Temple and Lehmann bounds for a rounded cone in the p wave

In the continuum in three dimensions, H = −∇² + V(r) (ħ = 1, mass ½), with V(r) = 25√(1 + r²). Bound the lowest level E with ℓ = 1, using N-term polynomials in r times r² e^(−3r) or in r² times r² e^(−1.5r²) as reduced radial functions. Errors are relative to the kinetic energy.

Bounds are rounded outwards (lower ones down, upper ones up), and Temple's parameter ρ is rounded down. Errors and the gap come from the printed numbers.

Temple's bound, E ≥ ⟨H⟩ − σ²/(ρ − ⟨H⟩) with σ² = ⟨H²⟩ − ⟨H⟩², follows from (H − E)(H − ρ) ≥ 0. It needs a ρ above ⟨H⟩ and no higher than the rest of this sector's spectrum. Interval arithmetic shows V + 2/r² ≥ 96.4381 + 0.29965221/sinh²(0.39r) − 70.925751 sech²(0.39r). That Pöschl–Teller potential, a constant plus α²s(s − 1)/sinh²(αr) − α²b(b + 1) sech²(αr) with α = 0.39, s = 1.99 and b = 21.1, adds −α²(b − s − 2n)² to that constant for n nodes. It therefore has its second level at 96.4381 − (0.39·17.11)² ≈ 51.91, so take ρ = 51.9. For reference, node counting gives 41.02210233 < E < 41.02210234, with a kinetic energy near 7.37. The tables give the N-term Ritz upper bound, that state's variance and Temple bound, and Lehmann's lower bound. Brackets give errors from the middle of the node count's interval.

For u = r² e^(−3r), Hu/u = 12/r − 9 + 25√(1 + r²). ⟨1/r⟩ = 3/2 = 1.5 and ⟨√(1 + r²)⟩ ≈ 1.330454, so ⟨H⟩ ≈ 42.2614. The square is 144/r² − 216/r + 706 + 625r² + 600√(1 + r²)/r − 450√(1 + r²), so ⟨H²⟩ ≈ 432.000 − 324.000 + 706.000 + 520.833 + 1107.496 − 598.704 ≈ 1843.625 and σ² ≈ 57.60. Temple subtracts 57.60/9.639 ≈ 5.976.
With u normalized and ru added, the matrices of 1, H and H² are S ≈ [[1, 0.833333], [0.833333, 0.833333]], H ≈ [[42.2614, 34.5348], [34.5348, 36.043]] and G ≈ [[1843.63, 1432.6], [1432.6, 1585.91]]. From the unrounded entries, Ritz's equation is λ² − 98.6603λ + 2380.14 ≈ 0. Lehmann's bound, the best Temple bound in the span, is the root below ρ of det(G − ρH − λ(H − ρS)), here λ² − 154.979λ + 4598.73 ≈ 0.
N | Ritz | its σ² | its Temple bound | Lehmann
1 | 42.27 (17%) | 57.6 | 36.28 (64%) | 36.28 (64%)
2 | 42.03 (14%) | 33.1 | 38.67 (32%) | 39.99 (14%)
3 | 41.15 (1.7%) | 5.22 | 40.66 (4.9%) | 40.81 (2.9%)
4 | 41.096 (1.0%) | 7.71 | 40.38 (8.7%) | 40.81 (2.9%)
6 | 41.0278 (0.077%) | 0.373 | 40.993 (0.39%) | 41.007 (0.20%)
8 | 41.0241 (0.027%) | 0.298 | 40.996 (0.35%) | 41.0169 (0.071%)
At N = 8 (0.8 s), the Ritz state's innermost 1% of probability carries 66% of σ², and its outermost 1% carries 18%.

For u = r² e^(−1.5r²), Hu/u = 15 − 9r² + 25√(1 + r²). ⟨r²⟩ = 5/6 ≈ 0.83333333 and ⟨√(1 + r²)⟩ ≈ 1.3413103, so ⟨H⟩ ≈ 41.032758. The square is 850 + 355r² + 81r⁴ + 750√(1 + r²) − 450r²√(1 + r²), so ⟨H²⟩ ≈ 850.00000 + 295.83333 + 78.75000 + 1005.98274 − 546.67257 ≈ 1683.8935 and σ² ≈ 0.2063. Temple subtracts 0.2063/10.87 ≈ 0.01898.
Adding r²u gives S ≈ [[1, 0.833333], [0.833333, 0.972222]], H ≈ [[41.0328, 34.1207], [34.1207, 42.8592]] and G ≈ [[1683.89, 1396.62], [1396.62, 1914.3]]. From the unrounded entries, Ritz's equation is λ² − 93.1835751λ + 2139.87254 ≈ 0. Lehmann's is λ² − 100.00299λ + 2419.4158 ≈ 0.
N | Ritz | its σ² | its Temple bound | Lehmann
1 | 41.03276 (0.14%) | 0.2063 | 41.0137 (0.11%) | 41.0137 (0.11%)
2 | 41.031021 (0.12%) | 0.1970 | 41.0128 (0.13%) | 41.0163 (0.079%)
3 | 41.022177 (0.0010%) | 0.00315 | 41.02188 (0.0030%) | 41.02192 (0.0025%)
4 | 41.022145 (0.00058%) | 0.00186 | 41.02197 (0.0018%) | 41.02197 (0.0018%)
6 | 41.02210293 (8.1×10⁻⁶%) | 0.0000399 | 41.0220992 (0.000043%) | 41.0220993 (0.000041%)
At N = 6 (0.7 s), the Ritz state's innermost 1% of probability carries 15% of σ², and its outermost 1% carries 34%.

With ρ = 51.9, the tables give at best 41.0220993 ≤ E ≤ 41.02210293, a gap of 0.000049%.